Three different atoms in a one-dimensional trap

Atoms A, B and C of masses 1, 2 and 4 move on a continuous line, each in a harmonic trap with ħ = ω = 1. Pairs repel by gδ(x − x′), with g(AB) = 5, g(AC) = 5 and g(BC) = 0.5. E is the second level of odd parity of the internal motion, without the centre of mass's ½.

Bounds are rounded outwards (lower ones down, upper ones up). Gaps come from the printed numbers.

In mass-scaled coordinates this is a plane oscillator, where a pair of reduced mass μ makes a δ line of strength γ = g√μ: 5√(2/3) = 4.0825 for AB, 5√(4/5) = 4.4721 for AC and 0.5√(4/3) = 0.57735 for BC. Each ordering fills a wedge of angle φ, with cos²φ = (2/3) × (4/5)/1² = 8/15 (43.089°) for BAC, cos²φ = (2/3) × (4/3)/2² = 2/9 (61.874°) for ABC and cos²φ = (4/5) × (4/3)/4² = 1/15 (75.037°) for ACB. Free levels are 2, 2, 4, 4, 4, 4, 6, 6, …, and hard cores on all three pairs give 1 + 180°/61.874° in ABC, so 2 ≤ E ≤ 3.910.

In the free states with (1, 0) and (0, 1) quanta along and across AB, √π V = 4.0825 × [[1, 0], [0, 0]] + 4.4721 × [[8/15, 0.4989], [0.4989, 7/15]] + 0.57735 × [[2/9, −0.4157], [−0.4157, 7/9]] ≈ [[6.596, 1.991], [1.991, 2.536]], with eigenvalues 1.723 and 7.409, so first order estimates 2 + 7.409/√π = 6.180, beyond even the hard-core value.

Weinstein weakens each line by letting it act on only n Hermite modes. With G their free resolvent, each negative eigenvalue of 1/γ + G(ε) is a level lifted above ε. Take ε = 3.31 and the mode x exp(−x²/2), which leaves 1.81 for the motion across. On one line G = Γ(−0.655)/2Γ(−0.155) = 0.27371. Between lines whose directions differ by θ, √π G = Σⱼ C(2j, j) 4⁻ʲ cos²ʲ⁻¹θ (cos²θ − 2j sin²θ)/(2j + 2 − ε):
AB and AC, θ = 43.089°: √(8/15) × [−1/1.31 − (1/5)/0.69 − (4/15)/2.69 − (136/675)/4.69 − (448/3375)/6.69 + …], so the whole series gives G = −0.50836
AB and BC, θ = 61.874°: √(2/9) × [−1/1.31 − (2/3)/0.69 − (13/54)/2.69 − (50/729)/4.69 − (35/1944)/6.69 + …], so G = −0.48857
AC and BC, θ = 180° − 75.037°: −√(1/15) × [−1/1.31 − (9/10)/0.69 − (11/120)/2.69 − (83/10800)/4.69 − 0.000600/6.69 + …], so G = 0.30643.
On AB, AC and BC, 1/γ + G = [[0.24495 + 0.27371, −0.50836, −0.48857], [−0.50836, 0.22361 + 0.27371, 0.30643], [−0.48857, 0.30643, 1.73205 + 0.27371]], with eigenvalues −0.0093, 0.765 and 2.27. Of two free levels under 3.31, one can stay, so E ≥ 3.31. At 3.36, [[0.569, −0.507, −0.502], [−0.507, 0.547, 0.317], [−0.502, 0.317, 2.056]] lifts zero of two, too few.

Rayleigh–Ritz with polynomials in each wedge's polar coordinates gives upper bounds. Gaps are relative to the shift from 2, about 1.41.
n | trial functions | lower | upper | gap | time
1 | hard cores | 3.31 | 3.91 | 43% | 90 ms
2 | 18 | 3.404 | 3.431 | 1.9% | 0.099 s
4 | 60 | 3.40869 | 3.40914 | 0.032% | 0.12 s
8 | 126 | 3.409056 | 3.409112 | 0.0040% | 0.18 s
16 | 270 | 3.4091025 | 3.4091106 | 0.00057% | 0.36 s
32 | 432 | 3.4091092 | 3.4091106 | 9.9×10⁻⁵% | 0.86 s
So 3.4091092 ≤ E ≤ 3.4091106. Eight modes give 2.828 without AB (whose trial ⟨V⟩ is 0.160), 2.902 without AC (whose trial ⟨V⟩ is 0.121) and 3.391 without BC (whose trial ⟨V⟩ is 0.018).

The same methods enclose the other low levels of this symmetry.
level | free | bounds (lower at n = 8) | all cores hard
lowest | 2 | [2.509626, 2.509671] | 1 + 180°/75.037° ≈ 3.399 in ACB
third | 4 | [4.45628, 4.45642] | 1 + 180°/43.089° ≈ 5.177 in BAC
fourth | 4 | [4.591452, 4.591464] | 3 + 180°/75.037° ≈ 5.399 in ACB
fifth | 4 | [4.926190, 4.926192] | 1 + 360°/75.037° ≈ 5.798 in ACB
sixth | 4 | [5.35865, 5.35890] | 3 + 180°/61.874° ≈ 5.909 in ABC

Scaling all couplings:
g(AB), g(AC), g(BC) | lower at n = 16 | upper
0.5, 0.5, 0.05 | 2.3681662 | 2.3681667
2.5, 2.5, 0.25 | 3.1305733 | 3.1305800
10, 10, 1 | 3.5630521 | 3.5630600
50, 50, 5 | 3.7686274 | 3.7686347